The 5dπ level of MgH¹²⁺ at R = 4 bohr

An electron in ℝ³ has H = −½Δ − 12/r_A − 1/r_B in atomic units, with A and B fixed 4 apart. In ξ = (r_A+r_B)/4 and η = (r_B−r_A)/4, 5dπ has axial angular momentum m = 1, 2 nodes in ξ and one node in η. We enclose the 5dπ eigenvalue E.

Bounds are rounded outwards (lower ones down, upper ones up). Gaps and percentages come from the printed numbers, unless stated otherwise.

At R = 0 the level is the 5d state of charge 13, at −169/50. 4pπ and 5dπ never cross, so at large R they end at −9/2 (n = 4 on A) and −72/25 (n = 5 on A), 5dπ with parabolic numbers n₁ = 2, n₂ = 1. The multipole series −72/25 − 1/R + 5/(8R²) + 25/(16R³) estimates −3.067, without proof.

With E = −(1/8)p², 2r_Ar_B(H−E) splits into
X = −∂(ξ²−1)∂ + 1/(ξ²−1) + p²(ξ²−1) − 52ξ on ξ > 1 and Y = −∂(1−η²)∂ + 1/(1−η²) + p²(1−η²) − 44η on |η| < 1.
Let α be X's third eigenvalue, and β Y's second. Both grow with p, and they cancel at the p of 5dπ. So any p and λ with α ≥ λ ≥ −β prove E ≥ −(1/8)p², and the reverse inequalities prove the reverse.

For a lower bound take p = 4.99 and λ = −5, and put ν = 52/2p = 2600/499 and x = 9.98(ξ−1). Expand in Laguerre functions, f = √x e^(−x/2) Σ cₖLₖ⁽¹⁾(x), whose squared norms go as the binomials C(k+1,1). X is the diagonal 19.96(k+1) − ν(ν−1) − 52, plus D†D with D = x d/dx + x/2 − 2101/499, minus 4.99/(x+19.96). D†D is a sum of squares that link neighbouring k. The last term is −1/4 plus more squares, since f²x/(x+19.96) is the minimum of (f−d)² + xd²/19.96 over a second series d with coefficients dₖ. Dropping the squares that reach k ≥ 4 can only lower X + 5. It leaves a diagonal tail ≥ 30.6 and this form, exact in the proof and rounded here:
−49.23c₀² − 58.54c₁² − 27.92c₂² + 42.61c₃² + (3.710c₀ + 2c₁)² + 2(2.710c₁ + 3c₂)² + 3(1.710c₂ + 4c₃)² + 0.25(c₀ − d₀)² + 0.5(c₁ − d₁)² + 0.75(c₂ − d₂)² + (c₃ − d₃)² + 0.02505(d₀ − d₁)² + 0.07515(d₁ − d₂)² + 0.1503(d₂ − d₃)².
Gaussian elimination, here and below on the exact form, gives the pivots 0.275 (d₀), −35.4 (c₀), 0.598 (d₁), −38.2 (c₁), 0.966 (d₂), 5.90 (c₂), 1.12 (d₃), 19.9 (c₃). Each negative one counts an eigenvalue under λ, and with 2 negative pivots, α ≥ −5.

On series Σ (2l+1)uₗPₗ⁽¹⁾(η) of associated Legendre functions, Y − 5 has the form Σ C(l+1,2)[(2l+1)(l²+l−49)uₗ² + 44(l+2)(uₗ−uₗ₊₁)² + 24.9001(l+2)(l+3)(uₗ−uₗ₊₂)²/(2l+3)]. Dropping the squares that reach l ≥ 10 leaves a tail ≥ 61 and this symmetric 9×9 band matrix:
l | diagonal | to l+1 | to l+2 | pivot
1 | 50.76 | −132 | −59.76 | 50.8
2 | 228.4 | −528 | −213.4 | −115
3 | 851.8 | −1320 | −498.0 | 4849
4 | 2514 | −2640 | −950.7 | 2910
5 | 6232 | −4620 | −1609 | 3777
6 | 13562 | −7392 | −2510 | 5288
7 | 26720 | −11088 | −3691 | 8137
8 | 43514 | −15840 | – | 12007
9 | 54586 | – | – | 8989
With one negative pivot, β ≥ 5 and E ≥ −(1/8)(4.99)² ≥ −3.113.

For an upper bound keep every square, but set the coefficients with k ≥ 4 or l ≥ 10 to zero, which can only raise α and β. At p = 4.95, λ = −5.2 and ν = 520/99, X + 5.2 gives
−49.59c₀² − 59.57c₁² − 29.96c₂² + 39.25c₃² + (3.753c₀ + 2c₁)² + 2(2.753c₁ + 3c₂)² + 3(1.753c₂ + 4c₃)² + 4(0.7525c₃)² + 0.25(c₀ − d₀)² + 0.5(c₁ − d₁)² + 0.75(c₂ − d₂)² + (c₃ − d₃)² + 0.02525(d₀ − d₁)² + 0.07576(d₁ − d₂)² + 0.1515(d₂ − d₃)² + 0.2525d₃²,
with pivots 0.275 (d₀), −35.5 (c₀), 0.599 (d₁), −38.8 (c₁), 0.968 (d₂), 4.42 (c₂), 1.38 (d₃), −9.73 (c₃), so α < −5.2. Y − 5.2 gives Σ C(l+1,2)[(2l+1)(l²+l−49.2)uₗ² + 44(l+2)(uₗ−uₗ₊₁)² + 24.5025(l+2)(l+3)(uₗ−uₗ₊₂)²/(2l+3)]:
l | diagonal | to l+1 | to l+2 | pivot
1 | 49.21 | −132 | −58.81 | 49.2
2 | 222.0 | −528 | −210.0 | −132
3 | 834.5 | −1320 | −490.1 | 4325
4 | 2478 | −2640 | −935.6 | 2799
5 | 6165 | −4620 | −1583 | 3571
6 | 13452 | −7392 | −2470 | 4634
7 | 26551 | −11088 | −3632 | 4971
8 | 48458 | −15840 | – | −6503
9 | 83067 | – | – | 199014
With 2 negative pivots, β < 5.2 and E < −3.062.

Keeping N Laguerre and L Legendre terms, and tuning p, gives these bounds on E. The spreads are the distances between the two bounds on α, and on β, at the true p.
N | L | α spread | β spread | lower | upper | gap/(−E) | time
0 | 0 | – | – | −8.23 | none | – | 5 ms
4 | 3 | 0.03 | 53 | −5.67 | −2.10 | 116% | 10 ms
4 | 5 | 0.03 | 13 | −3.60 | −2.79 | 26% | 10 ms
4 | 7 | 0.03 | 4 | −3.30 | −3.04 | 8.4% | 10 ms
4 | 9 | 0.03 | 0.2 | −3.091 | −3.079 | 0.39% | 9 ms
5 | 11 | 2×10⁻⁵ | 0.002 | −3.08099 | −3.08086 | 0.0042% | 10 ms
5 | 13 | 2×10⁻⁵ | 1×10⁻⁵ | −3.0808801 | −3.0808784 | 5.5×10⁻⁵% | 10 ms
6 | 15 | 1×10⁻⁷ | 3×10⁻⁸ | −3.0808788822 | −3.0808788734 | 2.9×10⁻⁷% | 10 ms
The first row, with no squares, solves 12p + 26/p − 676/p² = 90.25. With long cuts but one whole group of squares omitted, the bound is −5.27 without 44(1−η) (71% too low), −4.14 without p²(1−η²) (34% too low), −3.57 without D†D (16% too low) and −3.0837 without the differences of the dₖ (0.092% too low). The estimate −3.067 was 0.45% too high.

Uncertified, the eigenfunctions of X and Y for 5dπ have ⟨ξ⟩ = 1.608, ⟨ξ²⟩ = 2.831, ⟨η⟩ = 0.661 and ⟨η²⟩ = 0.487. So ⟨1/r_A⟩ = (1/2)(1.608 + 0.661)/(2.831 − 0.487) = 0.484, ⟨1/r_B⟩ = (1/2)(1.608 − 0.661)/(2.831 − 0.487) = 0.202. Their unrounded values give ⟨−½Δ⟩ = 2.93 and, by the virial theorem, dE/dR = 0.038.

Changing the number of ξ nodes from 2, cuts that reach a gap of 0.01% before rounding give:
level | ξ, η nodes | p | N | L | E
3dπ | 0, 1 | 8.1 | 2 | 14 | [−8.2724, −8.2717]
4dπ | 1, 1 | 6.2 | 4 | 12 | [−4.7389, −4.7386]
5dπ | 2, 1 | 5.0 | 5 | 11 | [−3.0810, −3.0808]
6dπ | 3, 1 | 4.2 | 6 | 11 | [−2.1667, −2.1666]
7dπ | 4, 1 | 3.6 | 7 | 10 | [−1.6079, −1.6077]
Written as −169/(2(n−δ)²), their midpoints have the quantum defects δ ≈ −0.196, −0.223, −0.237, −0.245 and −0.250.